Choosing moments to bound the energy of a seven-site cluster with 12 bonds in the attractive Hubbard model

The seven sites have one orbital each, and the 12 bonds are 1–2–…–7, 1–6, 1–7, 2–5, 3–6, 4–7 and 5–7. The Hamiltonian is H = −t Σ hᵢⱼ + U Σ nᵢ↑nᵢ↓, where hᵢⱼ = Σσ (c†ᵢσ cⱼσ + h.c.) hops along a bond. Here t = 1 and U = −6, so energies are in units of t.

E₀ is the lowest energy of this finite lattice model with four electrons. Which of 12 families of constraints raise a lower bound on it most?

Bounds are rounded outwards (lower ones down, upper ones up), and in the table of candidates, shares between 1.5% and 2% are rounded down. Unless stated otherwise, gaps and percentages come from the printed numbers.

The one-electron levels are −3.503, −0.732, −0.702, 0, 0.468, 1.737 and 2.732, so four free electrons close a shell below a gap of 0.030, at a total of −8.47. With the interaction, the best determinant found gives E₀ ≤ −14.68937, and a Lanczos vector of spin 0 over 441 determinants gives E₀ ≤ −15.73461. Their difference, 1.04524, serves as the correlation energy.

A ground state makes the matrix ⟨A†B⟩ positive semidefinite for A, B in any list of operators, and has ⟨A†(Σnᵢ − 4)⟩ = 0, so the least ⟨H⟩ under these conditions is a lower bound. The first list has 1, cᵢσ, nᵢ, nᵢ↑nᵢ↓, cᵢ↑cᵢ↓, the spins Sᵢ and their adjoints. Averaging over spin rotations and the symmetry (1↔4, 2↔3, 5↔6) leaves 89 unknown moments, and the bound is −20.47056, which up to rounding is the free value plus U for two pairs. No state has the optimal moments found. They make site 1 empty, single and double with probabilities p₀ = 0.490, p₁ = 0.000 and p₂ = 0.510, for which Cauchy–Schwarz limits √(⟨h₁₂⟩² + ⟨h₁₆⟩² + ⟨h₁₇⟩²) to √(8p₁)(√p₀ + √p₂) = 0.00, yet they have √(0.998² + 1.170² + 0.602²) = 1.65.

At site 1 the equations of motion are
  [c₁↑, H] = −c₂↑ − c₆↑ − c₇↑ − 6n₁↓c₁↑,
  [n₁↓c₁↑, H] = −6n₁↓c₁↑ − (n₁↓c₂↑ − S⁻₁c₂↓ + c†₂↓c₁↑c₁↓) − (n₁↓c₆↑ − S⁻₁c₆↓ + c†₆↓c₁↑c₁↓) − (n₁↓c₇↑ − S⁻₁c₇↓ + c†₇↓c₁↑c₁↓).
They suggest some of these 12 candidates, each taken together with adjoints, spin-rotated images and i ↔ j:
- Hubbard operators: nᵢ↓cᵢ↑ on the 7 sites
- spin-flip hops: c†ᵢ↑cⱼ↓ on the 12 bonds
- triplet pairs: cᵢ↑cⱼ↑ on the 12 bonds
- spin-dressed electrons: Sᶻᵢcⱼ↑ + S⁻ᵢcⱼ↓ on the 12 bonds
- charge-dressed electrons: nᵢcⱼ↑ on the 12 bonds
- pair-dressed holes: c†ⱼ↓cᵢ↑cᵢ↓ on the 12 bonds
- spin-3/2 operators: S⁺ᵢcⱼ↓ on the 12 bonds
- spin twists: Sᵢ×Sⱼ on the 12 bonds
- distant charge dressings: nᵢcₖ↑ on the 9 pairs i, k two bonds apart
- distant pairs: cᵢσ cₖσ′ on the 9 pairs i, k two bonds apart
- two-site density matrices: ρ ⪰ 0 on the 12 bonds
- three-site density matrices: ρ ⪰ 0 on the 24 connected triples

Each round tries every candidate left. The table gives the share of the remaining gap that it closes, and the best is kept. A row ends when its family is kept. We stop after six rounds. Figures for sets whose bounds aren't printed use unrounded values.

candidate | round 1 | round 2 | round 3 | round 4 | round 5 | round 6
Hubbard operators | 84%
spin-flip hops | 49% | 0% | 7% | 8% | 1% | 1%
triplet pairs | 0% | 0% | 0% | 0% | 0% | 0%
spin-dressed electrons | 51% | 9% | 9% | 13% | 18% | 30%
charge-dressed electrons | 0% | 32% | 15% | 61%
pair-dressed holes | 0% | 12% | 34%
spin-3/2 operators | 0% | 0% | 3% | 3% | 0.2% | 1%
spin twists | 0% | 0% | 0.1% | <0.1% | 0.2% | 0.1%
distant charge dressings | 0% | 28% | 9% | 30% | 34%
distant pairs | 0% | 0% | 0% | 0% | 0% | 0%
two-site density matrices | 42% | 1.6% | 0% | 0% | 0% | 0%
three-site density matrices | 73% | 49%

round | added | moments | largest block | seconds for the kept set | E₀ ≥ | gap/correlation energy
1 | Hubbard operators | 122 | 8 | 0.04 | −16.48604 | 72%
2 | three-site density matrices | 954 | 8 | 0.6 | −16.12028 | 37%
3 | pair-dressed holes | 1047 | 20 | 1.2 | −15.98746 | 24%
4 | charge-dressed electrons | 1257 | 32 | 1.8 | −15.83423 | 9.5%
5 | distant charge dressings | 1422 | 37 | 2.5 | −15.79987 | 6.2%
6 | spin-dressed electrons | 1835 | 49 | 6.1 | −15.78006 | 4.3%

The charge-dressed electrons work together with the Hubbard operators: they raise the bound by under 0.001 in round 1, but by 0.242 in round 2. Once the Hubbard operators are in, the gain from three-site density matrices falls from 3.459 to 0.36576. Leaving one family out of the final set multiplies its gap by 1.53 (Hubbard operators), 1.51 (three-site density matrices), 3.5 (pair-dressed holes), 3.3 (charge-dressed electrons), 1.81 (distant charge dressings) and 1.44 (spin-dressed electrons).

Here are some uncertified moments of the optima found, beside the symmetry-averaged trial state's. Spin correlations are left out where the energy needn't fix them yet.

moment | round 1 | round 2 | round 6 | trial state
⟨n₁⟩ | 0.561 | 0.561 | 0.537 | 0.512
⟨n₂⟩ | 0.575 | 0.639 | 0.642 | 0.657
⟨n₅⟩ | 0.517 | 0.459 | 0.482 | 0.483
⟨n₇⟩ | 0.692 | 0.682 | 0.679 | 0.695
⟨n₁↑n₁↓⟩ | 0.224 | 0.221 | 0.211 | 0.200
⟨n₂↑n₂↓⟩ | 0.240 | 0.267 | 0.273 | 0.280
⟨n₅↑n₅↓⟩ | 0.182 | 0.154 | 0.166 | 0.167
⟨n₇↑n₇↓⟩ | 0.266 | 0.252 | 0.252 | 0.258
⟨h₁₂⟩ | 0.539 | 0.515 | 0.470 | 0.455
⟨h₁₆⟩ | 0.635 | 0.623 | 0.573 | 0.557
⟨h₁₇⟩ | 0.620 | 0.600 | 0.559 | 0.557
⟨h₂₃⟩ | 0.598 | 0.660 | 0.594 | 0.610
⟨h₂₅⟩ | 0.470 | 0.404 | 0.363 | 0.359
⟨h₅₆⟩ | 0.580 | 0.498 | 0.525 | 0.524
⟨h₅₇⟩ | 0.713 | 0.725 | 0.710 | 0.715
⟨S₁·S₂⟩ | – | −0.022 | −0.021 | −0.019
⟨S₁·S₆⟩ | – | −0.033 | −0.027 | −0.026
⟨S₁·S₇⟩ | – | −0.027 | −0.026 | −0.026
⟨S₂·S₃⟩ | – | −0.034 | −0.028 | −0.028
⟨S₂·S₅⟩ | – | −0.016 | −0.013 | −0.013
⟨S₅·S₆⟩ | – | −0.020 | −0.023 | −0.023

With the multipliers checked in interval arithmetic, the families kept give −15.78006 ≤ E₀ ≤ −15.73461. For other values of U, here is the bracket with the first list and Hubbard operators, and the share of it that one more family closes.

U | −8 | −2 | 1 | 2 | 4 | 8 | 16
E₀ ≤ | −18.980 | −10.324 | −8.074 | −7.774 | −7.330 | −6.818 | −6.387
E₀ ≥ | −19.709 | −10.765 | −8.316 | −8.208 | −8.031 | −7.763 | −7.467
spin-flip hops | 0% | 0% | 0% | 0% | 0% | 0% | 0%
triplet pairs | 0% | 0% | 0% | 0% | 0% | 0% | 0%
spin-dressed electrons | 9% | 14% | 68% | 67% | 65% | 62% | 59%
charge-dressed electrons | 35% | 27% | 29% | 29% | 29% | 28% | 28%
pair-dressed holes | 14% | 9% | 25% | 22% | 20% | 17% | 12%
spin-3/2 operators | 0% | 0% | 0% | 0% | 0% | 0% | 0%
spin twists | 0% | 0% | 0% | 0% | 0% | 0% | 0%
distant charge dressings | 24% | 37% | 31% | 28% | 26% | 21% | 15%
distant pairs | 0% | 0% | 1% | 1% | 2% | 2% | 1%
two-site density matrices | 2% | 0.4% | 16% | 18% | 18% | 18% | 15%
three-site density matrices | 52% | 37% | 60% | 59% | 58% | 55% | 52%